Contact wells on a line

(a) A particle on the line has H = −d²/dx² − Σgᵢδ(x − xᵢ) (ħ²/2m = 1), with g = (3/2, 3, 1) at the points 0, 1, 3. Enclose the lowest energy E₀.
(b) As in (a), with g = (3, 3, 1).

Bounds are rounded outwards (lower ones down, upper ones up). Gaps and percentages come from the rounded numbers as printed.

(a) At fixed values v on the wells, the least ∫(ψ′² + κ²ψ²) is κv·Mv. A stretch of length L adds coth κL to M's diagonal at both ends and −1/sinh κL between them, and a half-line adds 1. So E₀ ≥ −κ² exactly when κM − diag g ≥ 0, and as no off-diagonal entry is positive it is enough that κ(Mv)ᵢ ≥ gᵢvᵢ for one positive v. Rational e^κ makes M rational.

κ = ln 7 gives (coth, 1/sinh) = (25/24, 7/24) for L = 1 and (1201/1200, 49/1200) for L = 2. With v = (1, 1, 1),
  (7/4) ln 7 ≥ 3/2, as (Mv)₁ = 49/24 − 7/24 = 7/4
  (171/100) ln 7 ≥ 3, as (Mv)₂ = −7/24 + 817/400 − 49/1200 = 171/100
  (49/25) ln 7 ≥ 1, as (Mv)₃ = −49/1200 + 2401/1200 = 49/25
so E₀ ≥ −ln²7 > −3.79.

κ = ln 5 gives (coth, 1/sinh) = (13/12, 5/12) for L = 1 and (313/312, 25/312) for L = 2. With v = (2, 5, 1),
  (25/12) ln 5 ≥ 3, as (Mv)₁ = 25/6 − 25/12 = 25/12
  (495/52) ln 5 ≥ 15, as (Mv)₂ = −5/6 + 1085/104 − 25/312 = 495/52
  (125/78) ln 5 ≥ 1, as (Mv)₃ = −125/312 + 625/312 = 125/78
so E₀ ≥ −ln²5 > −2.60.

κ = ln(9/2) gives (coth, 1/sinh) = (85/77, 36/77) for L = 1 and (6577/6545, 648/6545) for L = 2. Then v = (1, 2, 0) has Mv = (90/77, 24544/6545, −1296/6545), and κv·Mv = (90/77 + 49088/6545) ln(9/2) < 3/2 + 12 = Σgv². So E₀ ≤ −ln²(9/2) < −2.26.

So −2.60 ≤ E₀ ≤ −2.26, a gap of 14% of |E₀|. Numerically (uncertified) E₀ ≈ −2.441. On the same scale the lower bounds −3.79 and −2.60 miss it by 55% and 6.5%, and the upper by 7.4%.

(b) κ = ln 7 gives (coth, 1/sinh) = (25/24, 7/24) for L = 1 and (1201/1200, 49/1200) for L = 2. With v = (1, 1, 1),
  (7/4) ln 7 ≥ 3, as (Mv)₁ = 49/24 − 7/24 = 7/4
  (171/100) ln 7 ≥ 3, as (Mv)₂ = −7/24 + 817/400 − 49/1200 = 171/100
  (49/25) ln 7 ≥ 1, as (Mv)₃ = −49/1200 + 2401/1200 = 49/25
so E₀ ≥ −ln²7 > −3.79.

κ = ln 6 gives (coth, 1/sinh) = (37/35, 12/35) for L = 1 and (1297/1295, 72/1295) for L = 2. With v = (2, 2, 1),
  (24/7) ln 6 ≥ 6, as (Mv)₁ = 144/35 − 24/35 = 24/7
  (4372/1295) ln 6 ≥ 6, as (Mv)₂ = −24/35 + 5332/1295 − 72/1295 = 4372/1295
  (2448/1295) ln 6 ≥ 1, as (Mv)₃ = −144/1295 + 2592/1295 = 2448/1295
so E₀ ≥ −ln²6 > −3.22.

κ = ln(11/2) gives (coth, 1/sinh) = (125/117, 44/117) for L = 1 and (14657/14625, 968/14625) for L = 2. Then v = (1, 1, 0) has Mv = (22/13, 24782/14625, −968/14625), and κv·Mv = (22/13 + 24782/14625) ln(11/2) < 3 + 3 = Σgv². So E₀ ≤ −ln²(11/2) < −2.90.

So −3.22 ≤ E₀ ≤ −2.90, a gap of 10% of |E₀|. Numerically (uncertified) E₀ ≈ −3.093. On the same scale the lower bounds −3.79 and −3.22 miss it by 23% and 4.1%, and the upper by 6.2%.